A sum of squares for two coupled anharmonic coordinates

(a) A particle in two dimensions has H = −∇² + V with V = x⁴/2 + 9x²y² + 2y⁴ (ħ²/2m = 1). E₀ is its lowest energy. Enclose E₀ between a sum of squares and a Gaussian.
(b) As in (a), with V = x⁴/2 + 9x²y² + 4y⁴.
(c) As in (a), with V = x⁴/2 + 9x²y² + 9y⁴.

Bounds are rounded outwards (lower ones down, upper ones up). Gaps and percentages come from the rounded numbers as printed.

(a) For any real vector field W, H = ΣAᵢ†Aᵢ + U with Aᵢ = ∂ᵢ + Wᵢ and U = V + div W − |W|². So E₀ ≥ min U.

W = (x, y) has div W = 2 and |W|² = x² + y², so
  U = x⁴/2 + 9x²y² + 2y⁴ − x² − y² + 2
    = (1/2)(x² + y² − 1)² + 3y⁴/2 + 8x²y² + 3/2
and E₀ ≥ 3/2 = 1.5.

W = (x, 3y/2) has div W = 5/2 and |W|² = x² + 9y²/4, so
  U = x⁴/2 + 9x²y² + 2y⁴ − x² − 9y²/4 + 5/2
    = (1/2)(x² + 3y²/2 − 1)² + (7/8)(y² − 3/7)² + 15x²y²/2 + 103/56
and E₀ ≥ 103/56 > 1.83.

Upper bound. Let ψ² be Gaussian with variances (α, β) and mean 0, so that its kinetic energy is 1/(4α) + 1/(4β). Here ⟨V⟩ = 3α²/2 + 9αβ + 6β². With α = 1/4 and β = 1/4, E₀ ≤ (1 + 1) + (3/32 + 9/16 + 3/8) = 97/32 < 3.04.

So 1.83 ≤ E₀ ≤ 3.04, a gap of 41% of the zero-point energy. Numerically (uncertified) E₀ ≈ 2.918. On the same scale the lower bounds 1.50 and 1.83 miss it by 49% and 37%, and the upper by 4.2%.

(b) W = (x, y) has div W = 2 and |W|² = x² + y², so
  U = x⁴/2 + 9x²y² + 4y⁴ − x² − y² + 2
    = (1/2)(x² + y² − 1)² + 7y⁴/2 + 8x²y² + 3/2
and E₀ ≥ 3/2 = 1.5.

W = (x, 5y/3) has div W = 8/3 and |W|² = x² + 25y²/9, so
  U = x⁴/2 + 9x²y² + 4y⁴ − x² − 25y²/9 + 8/3
    = (1/2)(x² + 2y² − 1)² + 2(y² − 7/36)² + 7x²y² + 1355/648
and E₀ ≥ 1355/648 > 2.09.

Upper bound. Here ⟨V⟩ = 3α²/2 + 9αβ + 12β². With α = 1/3 and β = 1/6, E₀ ≤ (3/4 + 3/2) + (1/6 + 1/2 + 1/3) = 13/4 = 3.25.

So 2.09 ≤ E₀ ≤ 3.25, a gap of 37% of the zero-point energy. Numerically (uncertified) E₀ ≈ 3.166. On the same scale the lower bounds 1.50 and 2.09 miss it by 53% and 34%, and the upper by 2.7%.

(c) W = (x, y) has div W = 2 and |W|² = x² + y², so
  U = x⁴/2 + 9x²y² + 9y⁴ − x² − y² + 2
    = (1/2)(x² + y² − 1)² + 17y⁴/2 + 8x²y² + 3/2
and E₀ ≥ 3/2 = 1.5.

W = (6x/5, 12y/5) has div W = 18/5 and |W|² = 36x²/25 + 144y²/25, so
  U = x⁴/2 + 9x²y² + 9y⁴ − 36x²/25 − 144y²/25 + 18/5
    = (1/2)(x² + 4y² − 36/25)² + y⁴ + 5x²y² + 1602/625
and E₀ ≥ 1602/625 > 2.56.

Upper bound. Here ⟨V⟩ = 3α²/2 + 9αβ + 27β². With α = 1/3 and β = 1/6, E₀ ≤ (3/4 + 3/2) + (1/6 + 1/2 + 3/4) = 11/3 < 3.67.

So 2.56 ≤ E₀ ≤ 3.67, a gap of 31% of the zero-point energy. Numerically (uncertified) E₀ ≈ 3.580. On the same scale the lower bounds 1.50 and 2.56 miss it by 58% and 28%, and the upper by 2.5%.